Casimir inequalities for a spin-(½, 1, ½) Heisenberg strip with three sites, one square and one hexagon per cell

Each cell n ∈ ℤ has spins aₙ, bₙ and cₙ of lengths ½, 1 and ½ (ħ = 1), and

H = Σₙ [aₙ·bₙ + bₙ·cₙ + aₙ·bₙ₊₁ + bₙ·cₙ₊₁ + cₙ·aₙ₊₂].

Bound the ground-state energy per cell, e, in exact rationals by adding angular momenta.

Bounds and percentage ranges are rounded outwards (lower ends down, upper ends up), but a fraction's decimal after ≈ is rounded to the nearest. The gap and percentages come from the printed bounds.

Averaged over n, let x = ⟨aₙ·bₙ + bₙ·cₙ⟩/2, y = ⟨aₙ·bₙ₊₁ + bₙ·cₙ₊₁⟩/2 and z = ⟨cₙ·aₙ₊₂⟩, so that e = 2x + 2y + z. A block here is two groups of spins, with one coupling inside each and one between them. The pairs in a group of total length A add up to [A(A + 1) − Σs(s + 1)]/2, and groups of lengths A ≥ B have a scalar product in [−B(A + 1), AB]. A block's lowest level, averaged over its images under the lattice's symmetries, is a linear inequality on the means, and a linear program combines these.

Single bonds give x ≥ −1, y ≥ −1 and z ≥ −3/4, so e ≥ −2 − 2 − 3/4 = −19/4 = −4.75.

Blocks of three spins:
- a₁·(b₁ + b₂) ≥ −½×(2 + 1), so x + y ≥ −3/2 (the last optimum had −2).
- c₁·(b₁ + a₃) ≥ −½×(3/2 + 1), so x + z ≥ −5/4 (was −7/4).
- c₂·(b₁ + a₄) ≥ −½×(3/2 + 1), so y + z ≥ −5/4 (was −7/4).
Then e = (3/2)(x + y) + (1/2)(x + z) + (1/2)(y + z) ≥ −9/4 − 5/8 − 5/8 = −7/2 = −3.5. An optimal point is x = −3/4, y = −3/4, z = −1/2.

Blocks of four spins:
- c₂·(b₁ + b₂ + a₄) ≥ −½×(5/2 + 1), so x + y + z ≥ −7/4 (was −2).
Then e = (x + y) + (x + y + z) ≥ −3/2 − 7/4 = −13/4 = −3.25. An optimal point is x = −1/2, y = −1, z = −1/4. Such blocks of five or six gain nothing in x, y and z alone.

All two-group blocks of up to six among nine consecutive spins (ordered a₁, b₁, c₁, a₂, …), with 16 unknowns, give e ≥ −3.1037 from 15 inequalities, a separate certificate that is not printed.

From above, take products of blocks in which two groups at full length are coupled to their least total spin. The projection theorem gives the moments, and a bond between blocks has their product. Periods of 1, 2 and 3 cells were searched.
- Single spins, repeated every cell: point a₁, c₁ up and b₁ down. Then x = −1/2, y = −1/2 and z = 1/4, so e ≤ −7/4 = −1.75.
- Pairs: nothing lower was found.
- Up to five spins, repeated every three cells: couple b₁ + b₂ (spin 2) with a₁ + c₂ (spin 1) to total spin 1, pointing up, so that, for example, ⟨a₁·b₁⟩ = −3/4, ⟨bᶻ₁⟩ = 3/4 and ⟨aᶻ₁⟩ = −1/4; couple a₂ + a₃ + c₃ + c₄ (spin 2) with b₃ to total spin 1, pointing down, so that, for example, ⟨a₂·b₃⟩ = −3/4, ⟨aᶻ₂⟩ = −3/8 and ⟨bᶻ₃⟩ = 1/2. Then x = (−4×3/4 − 2×9/32)/6 = −19/32, y = (−4×3/4 − 2×9/32)/6 = −19/32 and z = (2×9/64 + 1/16)/3 = 11/96, so e ≤ −217/96 ≈ −2.2604.

Numerically, weighted clusters of 10 spins certify e ≥ −2.989 (0.1 s for the best cluster tried), and a matrix-product state of bond dimension 32 certifies e ≤ −2.824 (1 s). The gap between the rational bounds −3.1037 (from all two-group blocks) and −217/96 is 0.843, about 30% of |e| ≈ 2.824. By the numerical bounds, the rational lower bound's own error is 13 to 34% of that gap.

The matrix-product state has x = −0.658, y = −0.696 and z = −0.117 (uncertified). Its excess over −13/4, which includes its own error, is the sum of each inequality's slack times its multiplier:

inequality | slack | multiplier | product
x + y ≥ −3/2 | 0.146 | 1 | 0.146
x + y + z ≥ −7/4 | 0.279 | 1 | 0.279

These products, from the rounded means, add up to 0.425.

With coupling J on the z bonds, e = 2x + 2y + Jz. Leaving out the uncoupled pairs, the inequalities above give:

J | optimal x, y, z | e ≥
0 to 2 | −1/2, −1, −1/4 | −3 − (1/4)J
2 to 4 | −1/2, −1/2, −3/4 | −2 − (3/4)J